A four-state model of the dipole moment μ_z of SCl₂, bounded by hand

SCl₂ lies in the yz plane, with z pointing from S along the bisector of its two equal bonds. It has S–Cl = 2.07 Å and ∠ClSCl = 104°. Take the Coulomb Hamiltonian Ĥ of 20 electrons (30 more are frozen) in 12 orbitals: 8a₁² 6b₂² 9a₁² 7b₂² 10a₁² 3b₁² 2a₂² 8b₂² 11a₁² 4b₁² of Hartree–Fock (RHF) in cc-pVDZ, and the 2 virtual combinations closest to the STO-3G space. A is the dipole moment μ_z, Σqz over all charges q, about the centre of nuclear charge (in D).

Keep only the RHF determinant Φ and the normalized parts 7b₂ 10a₁ → 12a₁ 9b₂ of ĤΦ, 10a₁ → 12a₁ of AΦ and 7b₂ 11a₁ → 12a₁ 9b₂ of ĤΦ. In that order, rounding defines a finite model. With rows separated by semicolons, the energy above Φ's, in 0.01 Eh, is
H = [0, 9, 0, 7; 9, 100, 4, −1; 0, 4, 45, −2; 7, −1, −2, 92],
and A = −0.801 + 0.1B, with
B = [0, 0, 33, 0; 0, 29, 37, −15; 33, 37, 1, 0; 0, −15, 0, 39].
Enclose ⟨B⟩ in the lowest eigenvector ψ of H, whose eigenvalue is E₀. Bounds are rounded outwards.

The bounds on s² and 2sΔ, and the second proof's energy U, are rounded up before they are used. Widths and the percentage come from the printed numbers.

Without its first row and column, H has Gershgorin discs that start at 100 − 4 − 1 = 95, 45 − 4 − 2 = 39 and 92 − 1 − 2 = 89. By interlacing, its second eigenvalue is at least β = 39. The discs of B give −69 ≤ B ≤ 81. A trial vector with mean energy U and variance σ² is within an angle of ψ whose sine s obeys s² ≤ σ²/(σ² + (β − U)²). If B has mean b and variance Δ² in it, splitting ψ along and across it gives b − 2sΔ − s²(b + 69) ≤ ⟨B⟩ ≤ b + 2sΔ + s²(81 − b).

Φ itself has U = b = 0, σ² = 9² + 7² = 130 and Δ² = 33² = 1089. So s² ≤ 130/(130 + 39²) ≈ 0.0788, 2sΔ ≤ 18.6, and ⟨B⟩ lies in [−25, 25].

First-order perturbation theory gives (1, −9/100, 0/45, −7/92), and 20 times that rounds to v = (20, −2, 0, −2). Then v·v = 408, Hv = (−32, −18, −4, −42) and Bv = (0, −28, 586, −48), so U = −520/408 ≈ −1.27451, σ² = 3128/408 − U² ≈ 6.0423, b = 152/408 ≈ 0.373 and Δ² = 346484/408 − b² ≈ 849.1. So s² ≤ 6.0423/(6.0423 + 40.275²) ≈ 0.00372, 2sΔ ≤ 3.56, and ⟨B⟩ lies in [−3.5, 4.3].

Correcting each entry but the first by its residual over H_ii − U gives (20, −2 + 20.5/101.3, 4/46.3, −2 + 44.5/93.3), and 5 times that rounds to v = (100, −9, 0, −8). Then v·v = 10145, Hv = (−137, 8, −20, −27) and Bv = (0, −141, 2967, −177), so U = −13556/10145 ≈ −1.336225, σ² = 19962/10145 − U² ≈ 0.18217, b = 2685/10145 ≈ 0.265 and Δ² = 8854299/10145 − b² ≈ 872.7. So s² ≤ 0.18217/(0.18217 + 40.336²) ≈ 0.000112, 2sΔ ≤ 0.626, and ⟨B⟩ lies in [−0.4, 0.9].

A second proof needs no gap. If H + λB − L is positive, its mean in ψ gives λ⟨B⟩ ≥ L − E₀ ≥ L − U, with U = −1.3362 from the last v. Each L is just under the lowest eigenvalue of H + λB, found numerically, at the best of 12 round λ of each sign. For λ = 0.01 and L = −1.3355 that matrix is [1.3355, 9, 0.33, 7; 9, 101.6255, 4.37, −1.15; 0.33, 4.37, 46.3455, −2; 7, −1.15, −2, 93.7255]. Eliminating from the last row up, exactly but shown rounded, leaves [0.8127, 9.08589, 0.47937; 9.08589, 101.61139, 4.34546; 0.47937, 4.34546, 46.30282], then [0.80773, 9.0409; 9.0409, 101.20357], and finally 0.80773 − 9.0409²/101.20357 ≈ 8×10⁻⁵. All pivots are positive, so ⟨B⟩ ≥ (−1.3355 + 1.3362)/0.01 = 0.07.

For λ = −0.01 and L = −1.3457 that matrix is [1.3457, 9, −0.33, 7; 9, 101.0557, 3.63, −0.85; −0.33, 3.63, 46.3357, −2; 7, −0.85, −2, 92.9557]. Eliminating from the last row up, exactly but shown rounded, leaves [0.81857, 9.06401, −0.17939; 9.06401, 101.04793, 3.61171; −0.17939, 3.61171, 46.29267], then [0.81787, 9.078; 9.078, 100.76615], and finally 0.81787 − 9.078²/100.76615 ≈ 4×10⁻⁵. All pivots are positive, so ⟨B⟩ ≤ (−1.3457 + 1.3362)/(−0.01) = 0.95.

The second proof's interval is 1.5 times narrower than the first proof's best. Together they put ⟨B⟩ in [0.07, 0.9], and this model's ⟨A⟩ in [−0.794, −0.711] D. Diagonalization (uncertified) gives E₀ = −1.3387, a second eigenvalue of 44.6 against β = 39, and ⟨B⟩ = 0.512, of whose size the width is 162%. With all ¹A₁ states of these orbitals, ⟨A⟩ would be −0.63; the bounds cover neither the truncation nor the rounding.